Spectral gap of a quantum graph with ten vertices and 15 wires

The wires are AB, AF, AH, BC, BG, CD, CI, DH, DI, EJ of length 1; BE, CF, EG, FI, GH of length 3. The Hamiltonian is −d²/dx², with ψ continuous and outgoing slopes that add up to zero at each vertex, so λ₁ = 0. Bound the gap λ₂. How far does it fall when a wire is cut at its midpoint?

Bounds are rounded outwards (lower ones down, upper ones up). Percentages and ratios come from the printed bounds.

Cutting EJ disconnects the graph, so rearrangement compares it only with an interval of the same length 25 (Nicaise): λ₂ ≥ π²/625 ≥ 0.0157.

From above, take ψ linear on each wire, with A = −3, B = 0, C = −4, D = −4, E = 11, F = −5, G = 3, H = −3, I = −5, J = 12.

wire | ℓ | ∫ψ′² | ∫ψ | ∫ψ²
AB | 1 | 9 | −3/2 | 3
AF | 1 | 4 | −4 | 49/3
AH | 1 | 0 | −3 | 9
BC | 1 | 16 | −2 | 16/3
BE | 3 | 121/3 | 33/2 | 121
BG | 1 | 9 | 3/2 | 3
CD | 1 | 0 | −4 | 16
CF | 3 | 1/3 | −27/2 | 61
CI | 1 | 1 | −9/2 | 61/3
DH | 1 | 1 | −7/2 | 37/3
DI | 1 | 1 | −9/2 | 61/3
EG | 3 | 64/3 | 21 | 163
EJ | 1 | 1 | 23/2 | 397/3
FI | 3 | 0 | −15 | 75
GH | 3 | 12 | 0 | 9
all | 25 | 116 | −5 | 667

With its mean removed, λ₂ ≤ 116/(667 − (−5)²/25) = 58/333 ≤ 0.1742.

On all such functions, ∫ψ′² − 0.15∫ψ² has the diagonal (2.85, 3.033, 3.033, 2.85, 1.317, 1.317, 1.317, 2.083, 2.083, 0.95) and the off-diagonals −1.025 for ℓ = 1 and −0.4083 for ℓ = 3. Of its pivots 2.85, 2.66, 2.64, 2.45, 1.24, 0.757, 0.466, −0.919, 5.27, 0.097, one is negative, so these functions' gap exceeds 0.15. The rest of a general ψ vanishes at the vertices, adds its energy without a cross term, and costs at least π²/9. By Cauchy–Schwarz, 1/λ₂ ≤ 1/0.15 + 9/π², so λ₂ ≥ 0.1319. Dividing the wires into equal elements, the same two arguments give:

length | nodes | lower | upper | width/upper | time
1 | 20 | 0.1587 | 0.1614 | 1.7% | 2 ms
1/2 | 45 | 0.15909 | 0.15975 | 0.41% | 4 ms
1/4 | 95 | 0.15918 | 0.15935 | 0.11% | 9 ms
1/8 | 195 | 0.159207 | 0.159248 | 0.026% | 30 ms

On a wire of length ℓ, a solution of energy k² is fixed by its end values, which allows an exact count. The number of levels below k² is Σ⌊kℓ/π⌋ plus the number of negative Gaussian pivots of the vertex matrix with diagonal Σ cot kℓ and off-diagonals −1/sin kℓ.

Here every kℓ is below π, so only the pivots count.

k | pivots, A to J | count
0.39901 | 7.12, 6.58, 6.50, 6.10, 2.95, 1.70, 0.787, −5.96, 8.59, 7.8×10⁻⁵ | 1
0.39902 | 7.12, 6.58, 6.50, 6.10, 2.95, 1.70, 0.787, −5.96, 8.59, −3.3×10⁻⁵ | 2

The count alone gives 0.1592089 ≤ λ₂ ≤ 0.1592170, and its lower bound is 10 times the first one.

A cut only removes a constraint, so it cannot raise λ₂. The same count is repeated for each wire that lies on a loop.

cut | trial ψ at its vertices | new λ₂ ≥ | new λ₂ ≤ | change of midpoint
BE | 0, 11 | 0.080551 | 0.080552 | −49%
EG | 11, 3 | 0.095127 | 0.095128 | −40%
GH | 3, −3 | 0.12812 | 0.12813 | −20%
BC | 0, −4 | 0.10553 | 0.10554 | −34%
AB | −3, 0 | 0.12561 | 0.12562 | −21%
BG | 0, 3 | 0.12150 | 0.12151 | −24%
AF | −3, −5 | 0.12498 | 0.12499 | −21%
CF | −4, −5 | 0.15707 | 0.15708 | −1.3%
CI | −4, −5 | 0.15339 | 0.15340 | −3.7%
DH | −4, −3 | 0.14754 | 0.14755 | −7.3%
DI | −4, −5 | 0.15640 | 0.15642 | −1.8%
AH | −3, −3 | 0.15918 | 0.15919 | −0.02%
CD | −4, −4 | 0.15859 | 0.15860 | −0.39%
FI | −5, −5 | 0.15919 | 0.15920 | −0.01%

Among these, the largest fall is 49%, for BE.